A bulk donor with Weyl spin–orbit coupling

In effective atomic units, H = ½p² + σ·p − 1/r, with Pauli matrices σ. Enclose E, the second level with total angular momentum J = 1/2, in the 3D continuum.

Bounds are rounded outwards (lower ones down, upper ones up), and each ε up to which W ≥ 0 is proved is rounded down. Gaps and percentages come from the printed numbers.

Without the attraction, H₀ has the lowest band ½p² − √(p_x² + p_y² + p_z²). Its minimum is at |p| = 1, where the energy is E₀ = −1²/2 = −0.5.

Giving 0.165p² to the attraction puts its second level in this sector, n = 2, at −0.125/0.33. Then the band of H₀ − 0.165p² starts at −1²/1.34 = −50/67. Together, E ≥ −1.1251.

To prove E ≥ ε, show that H − ε has at most one negative eigenvalue. For a share t of the kinetic energy, write H − ε = [t(p² + λ²)/2 − 1/r] + W. The bracket is diagonal in the Sturmians, which are Coulomb functions with the common exponent λ and ⟨1/r⟩ = 1, here times i^ℓ. Its entries are tλn − 1, with n = radial nodes + ℓ + 1, so only the first few are negative. If W ≥ 0, then W ≥ WP(PWP)⁻¹PW for any projector P (Aronszajn), and with P on a few Sturmians that leaves a finite matrix.

Now P takes all Sturmians with n ≤ N. The upper bound is Rayleigh–Ritz's in the same shells, with its own λ, and both are checked in interval arithmetic.
N | functions | λ | t | lower | upper | gap/binding | seconds, given λ
2 | 3 | 1.3 | 0.3 | −1.00 | −0.12 | 3.2 | 0.007
3 | 5 | 1.3 | 0.25 | −0.88 | −0.63 | 0.91 | 0.008
5 | 9 | 1.3 | 0.2 | −0.799 | −0.751 | 0.18 | 0.008
7 | 13 | 1.3 | 0.189 | −0.7768 | −0.7700 | 0.025 | 0.009
10 | 19 | 1.3 | 0.187 | −0.77340 | −0.77311 | 0.0011 | 0.01
14 | 27 | 1.3 | 0.187 | −0.7732665 | −0.7732637 | 1.0e-5 | 0.01
20 | 39 | 1.3 | 0.18 | −0.7732653498 | −0.7732653475 | 8.4e-9 | 0.01
The binding energy obeys 0.2732653475 ≤ E₀ − E ≤ 0.2732653498, and relative gaps use its lower end. The earlier lower bound falls short of the best upper one by 129% (shared kinetic energy).

At N = 10 and λ = 1.3, a small t leaves more Sturmians with tλn < 1, and a large t makes W ≥ 0 fail sooner:
t | 1/(tλ) | W ≥ 0 is proved up to ε = | lower
0.02 | 38.5 | −0.5272 | none found
0.05 | 15.4 | −0.5686 | none found
0.1 | 7.69 | −0.6401 | −0.7747
0.187 | 4.11 | −0.7731 | −0.77340
0.37 | 2.08 | −1.1064 | −1.107

The best Ritz function's moments (uncertified) are ⟨1/r⟩ ≈ 0.437, ⟨r⟩ ≈ 2.95 and ⟨σ·p⟩ ≈ −1.11. The weights of ℓ = 0 and 1 are 0.5275 and 0.4725.

Other levels, bounded the same way:
sector | level | lower | upper | level − E ≥ | ≤
J = 3/2 | 1 | −0.93163 | −0.93162 | −0.15837 | −0.15835
J = 5/2 | 1 | −0.78836 | −0.78834 | −0.01510 | −0.01507
J = 1/2 | 1 | −1.41368 | −1.41367 | −0.64042 | −0.64040

Varying a factor on the coupling:
factor | E₀ | binding at least | at most
0.3 | −0.045 | 0.17023 | 0.17024
0.7 | −0.245 | 0.23604 | 0.23606
1 | −0.5 | 0.27326 | 0.27327
1.4 | −0.98 | 0.31120 | 0.31121